Effective mass along ∇x from the ground state's density, in a base-centred orthorhombic lattice with space group Cmm2

In the infinite continuum, H = −∇² + (∇²√ρ)/√ρ has ground state √ρ, where

ρ = 1 − 0.2 C₁ − 0.2 C₂ + 0.4 C₃
C₁ = cos z
C₂ = sin z
C₃ = cos x cos y cos z

The coordinates are the phases of the reciprocal basis vectors, in which ∇² = ∂x² + 0.75∂y² + 1.25∂z². For small k along ∇x the lowest band is φ|k|². Bound φ = m/m*, which is also a mean-field condensate's superfluid fraction at this density.

Bounds are rounded outwards (lower ones down, upper ones up). Percentages come from the printed numbers.

For periodic u, the state √ρ exp(iκ(x + u)) has energy κ²J, where J = ⟨ρ|∇(x + u)|²⟩ is a mean over the cell. The best u is exact to order κ², so φ = min J. Subdividing the cell proves 0.36 ≤ ρ ≤ 1.64, so φ ≥ 0.36. By Cauchy–Schwarz, any conserved current also gives a lower bound. A uniform one gives φ ≥ 1/⟨1/ρ⟩ ≥ 0.93, and straight streamlines (Leggett) the mean of each line's harmonic mean, φ ≥ 0.97. At fixed x, ρ averages to 1, so no u(x) improves on φ ≤ 1.

Any u has a residual r = ∇·ρ∇(x + u), and correcting it would lower J by exactly ⟨r (−∇·ρ∇)⁻¹ r⟩. Replacing ρ there by its extremes puts the minimum between J − R/0.36 and J − R/1.64, where R = ⟨r (−∇²)⁻¹ r⟩. These eight waves are needed, with −∇²f = tf:

wave | t | mean square
f₁ = sin x cos y cos z | 3 | 1/8
f₂ = sin x cos y | 1.75 | 1/4
f₃ = sin 2x | 4 | 1/2
f₄ = sin x cos y sin 2z | 6.75 | 1/8
f₅ = sin x cos y cos 2z | 6.75 | 1/8
f₆ = sin 2x cos 2y | 7 | 1/4
f₇ = sin 2x cos 2z | 9 | 1/4
f₈ = sin 2x cos 2y cos 2z | 12 | 1/8

∇x·∇C₁ = 0, ∇x·∇C₂ = 0 and ∇x·∇C₃ = −f₁. So u = 0 has r = −0.4 f₁ and R = 0.4²×(1/8)/3 ≈ 0.006667, giving 0.9814 ≤ φ ≤ 0.9960. Next vary u in f₁.

−∇·(C₁∇f₁) = (7/8) f₂ + (17/8) f₅
−∇·(C₂∇f₁) = (17/8) f₄
−∇·(C₃∇f₁) = (1/4) f₃ + (7/16) f₆ + (9/16) f₇ + (3/4) f₈

With coefficient c₁, J = 1 + 0.1 c₁ + 0.375 c₁². Near its minimum, u = −0.13 f₁ has J ≈ 0.993338 and
r = −0.01 f₁ − 0.02275 f₂ + 0.013 f₃ − 0.05525 f₄ − 0.05525 f₅ + 0.02275 f₆ + 0.02925 f₇ + 0.039 f₈.
Then R ≈ 0.000270 (its largest parts being 27% from f₂, 21% from f₅ and 21% from f₄), so 0.99258 ≤ φ ≤ 0.99318. The best u has the symmetry of ∇x·∇ρ, and all such waves up to a cutoff give:

symmetrized waves in u | J ≤ | φ ≥ | φ ≤ | width/(1 − φ) | time
3 with t ≤ 3 | 0.99326 | 0.99267 | 0.99313 | 6.6% | 1 ms
8 with t ≤ 6.75 | 0.99311 | 0.99290 | 0.99306 | 2.3% | 1 ms
19 with t ≤ 11 | 0.993049 | 0.992977 | 0.993033 | 0.80% | 1 ms
43 with t ≤ 19 | 0.9930203 | 0.9930175 | 0.9930197 | 0.032% | 2 ms
95 with t ≤ 32.25 | 0.99301914 | 0.99301897 | 0.99301910 | 0.0019% | 3 ms

So 1.00702997 ≤ m*/m ≤ 1.00703011. Second order in ρ − 1 gives 1 − 0.006667, which is provably too high, by about 4.5% of 1 − φ. Along ∇y, φ lies in [0.99477, 0.99478], so that direction is lighter. Along ∇z, φ lies in [0.94957, 0.94958], so that direction is heavier.

Changing the modulation gives:

ρ | second order | certified φ
1 − 0.1 C₁ − 0.1 C₂ + 0.2 C₃ | 0.99833 | [0.99831, 0.99832]
1 − 0.2 C₂ + 0.4 C₃ | 0.99333 | [0.99318, 0.99319]
1 − 0.2 C₁ + 0.4 C₃ | 0.99333 | [0.99308, 0.99309]
1 − 0.2 C₁ − 0.2 C₂ | 1 | 1